Lower bounds from smaller clusters, for d K⁺ π⁻ μ⁻

Four point charges move in continuous three-dimensional space, with H = Σ pᵢ²/2mᵢ + Σᵢ<ⱼ qᵢqⱼ/rᵢⱼ and ħ = 1. Particles 1 to 4 are d, K⁺, π⁻, μ⁻, with charges +1, +1, −1, −1 and masses 17.75, 4.672, 1.321, 1 in muon masses, so that energies are in muonic hartree. Only Coulomb forces act, and nothing decays. E is the bottom of the spectrum, at zero total momentum. Labels such as 13 name groups of particles. Bound E by splitting H.

Bounds are rounded outwards (lower ones down, upper ones up), with the hydrogen molecules' inverse masses and each ν in the sums over pairs rounded down. Gaps, and percentages of them, come from the printed numbers.

If H is split into pieces, E is at least the sum of their ground energies. An attraction −g/r with kinetic energy νk²/2, where the momentum k is conjugate to the separation, has the ground energy −g²/(2ν). An isolated pair has ν = 1/mᵢ + 1/mⱼ:
attracting pairs | g | ν | energy alone
13 | 1 | 1/17.75 + 1/1.321 | −0.6147
14 | 1 | 1/17.75 + 1 | −0.4733
23 | 1 | 1/4.672 + 1/1.321 | −0.5149
24 | 1 | 1/4.672 + 1 | −0.4118

Drop the repulsions (12, 34) and divide each particle's kinetic energy equally among its attractions. Rounded down, the pairs get ν₁₃ = 0.4066; ν₁₄ = 0.5281; ν₂₃ = 0.4855; ν₂₄ = 0.6070, so E ≥ −½[1/0.4066 + 1/0.5281 + 1/0.4855 + 1/0.6070] ≥ −4.0301. Better, particle 1 gives 0.75 to 13 and 0.25 to 14; 2 gives all to 23; 3 gives 0.61 to 13 and 0.39 to 23; 4 gives 0.49 to 14 and 0.51 to 24. Then ν₁₃ = ν₁₄ = 0.5040; ν₂₃ = 0.5092; ν₂₄ = 0.51, and E ≥ −½[2 × 1/0.5040 + 1/0.5092 + 1/0.51] ≥ −3.9465.

At zero total momentum p₁ can be eliminated, and any combination Σcₙpₙ with cⱼ − cᵢ = 1 (and c₁ = 0) is conjugate to the separation of i and j. A semidefinite program picks
k₁₃ = 0.299p₂ + p₃ + 0.145p₄, ν₁₃ = 0.582
k₁₄ = 0.222p₂ + 0.104p₃ + p₄, ν₁₄ = 0.686
k₂₃ = −0.419p₂ + 0.581p₃ − 0.136p₄, ν₂₃ = 0.639
k₂₄ = −0.314p₂ − 0.097p₃ + 0.686p₄, ν₂₄ = 0.731
To three decimals, Σνk² is 0.27p₂² + 0.812p₃² + 1.054p₄² + 0.113p₂·p₃ + 0.113p₂·p₄ + 0.113p₃·p₄, and twice the kinetic energy is 0.27p₂² + 0.813p₃² + 1.056p₄² + 0.113p₂·p₃ + 0.113p₂·p₄ + 0.113p₃·p₄. Unrounded, the latter minus the former is positive semidefinite. So E ≥ −½[1/0.582 + 1/0.686 + 1/0.639 + 1/0.731] ≥ −3.0545.

A triple can also keep part of a repulsion. Each takes a positive part of the kinetic form, which fixes its three ν (rounded here, with their shares of the isolated values; the rest of each is spent in triples that lack that pair). Its energy is at least inf (hφ)/φ for its Hamiltonian h and any φ > 0 (Barta). Here log φ is a polynomial of 255 terms in compactified distances, and Bernstein expansions verify the infimum. With optimized shares:
134: potential −0.45/r₁₃ − 0.5/r₁₄ + 0.51/r₃₄, with ν₁₃ = 0.3021 (37%), ν₁₄ = 0.3683 (35%), ν₃₄ = 0.3219 (18%). Its pair 14 alone would have −0.3394, and the triple is above −0.34291.
234: potential −0.41/r₂₃ − 0.45/r₂₄ + 0.49/r₃₄, with ν₂₃ = 0.3209 (33%), ν₂₄ = 0.3837 (32%), ν₃₄ = 0.0692 (3.9%). Its pair 24 alone would have −0.2639, and the triple is above −0.26641.
123: potential −0.55/r₁₃ − 0.59/r₂₃ + 0.59/r₁₂, with ν₁₃ = 0.4698 (58%), ν₂₃ = 0.5440 (56%), ν₁₂ = 0.0131 (4.8%). Its pair 13 alone would have −0.3219, and the triple is above −0.36497.
124: potential −0.5/r₁₄ − 0.55/r₂₄ + 0.41/r₁₂, with ν₁₄ = 0.6088 (58%), ν₂₄ = 0.6746 (56%), ν₁₂ = 0.0098 (3.6%). Its pair 24 alone would have −0.2242, and the triple is above −0.30288.
So E ≥ −0.34291 − 0.26641 − 0.36497 − 0.30288 ≥ −1.2772.

Alternatively, keep all six forces. At each distance R of its nuclei, a hydrogen molecule's electrons lie above the clamped curve W(R), which includes 1/R and is bounded below separately. Let −ε(s) be the resulting lower bound on the nuclear motion sk²/2 + W, so that ε(0) = 1.1746. Let 3 and 4 play the molecule's electrons, with an inverse mass of at least a = 0.757, and keep only the relative motion of 1 and 2, whose inverse masses, rounded down, add up to ν = 0.27033. Scaling gives s = ν/a ≥ 0.35, and E ≥ −ε/a = −1.0352/0.757 ≥ −1.3676. Better, give a share θ of the whole potential to this molecule, with a = 0.757, and the rest to a second, of opposite charges, in which 1 and 2 play the electrons, with inverse mass b = 0.05633. What is left lets the nuclei vibrate with s = (0.27033 − 2b)/a ≥ 0.2 and (1.757 − 2a)/b ≥ 4.3. So E ≥ −1.0610θ²/a − 1.0118(1 − θ)²/b, whose maximum, near θ = 0.928, is at least −1.3002. The value ε = 1.0118 isn't set by the well, but is all that is proved about W beyond R = 170.

From above, 200 correlated Gaussians give E ≤ −1.0757, in ball arithmetic. Relative to that energy:
pieces | E ≥ | gap | seconds
pairs, equal shares | −4.0301 | 275% | –
pairs, tuned shares | −3.9465 | 267% | –
pairs, mixed momenta | −3.0545 | 184% | 0.03
triples | −1.2772 | 19% | 73
one hydrogen molecule | −1.3676 | 27% | –
two hydrogen molecules | −1.3002 | 21% | –
Thus −1.2772 ≤ E ≤ −1.0757, from the row for triples. Triples close 90% of the gap that pairs leave.

The rest is uncertified. The triples' own trial energies add up to −1.2683, so up to about 4.4% of their gap comes from bounding them, and the rest from the splitting. With the repulsions dropped, the best triples would give about −2.92. In the Gaussian state the repulsion is 0.538 (12) and 0.484 (34), or 52% of the pairs' gap of 1.9788. Each triple's mean in that state exceeds its bound. The last column is the loss, relative to |E|, of the best splitting without that triple and its copies.
triple | mean | excess, over all copies | loss without it
134 | −0.27588 | 0.06703 | 18%
234 | −0.19377 | 0.07264 | 16%
123 | −0.33590 | 0.02907 | 39%
124 | −0.27015 | 0.03273 | 25%

The relaxations' optimal ⟨1/r⟩, beside the Gaussian state's:
pairs | coupling | pairs' optimum | triples' optimum | Gaussians
12 | +1 | dropped | 0.50 | 0.538
13 | −1 | 1.72 | 0.97 | 0.999
14 | −1 | 1.46 | 0.79 | 0.709
23 | −1 | 1.56 | 0.82 | 0.749
24 | −1 | 1.37 | 0.75 | 0.716
34 | +1 | dropped | 0.30 | 0.484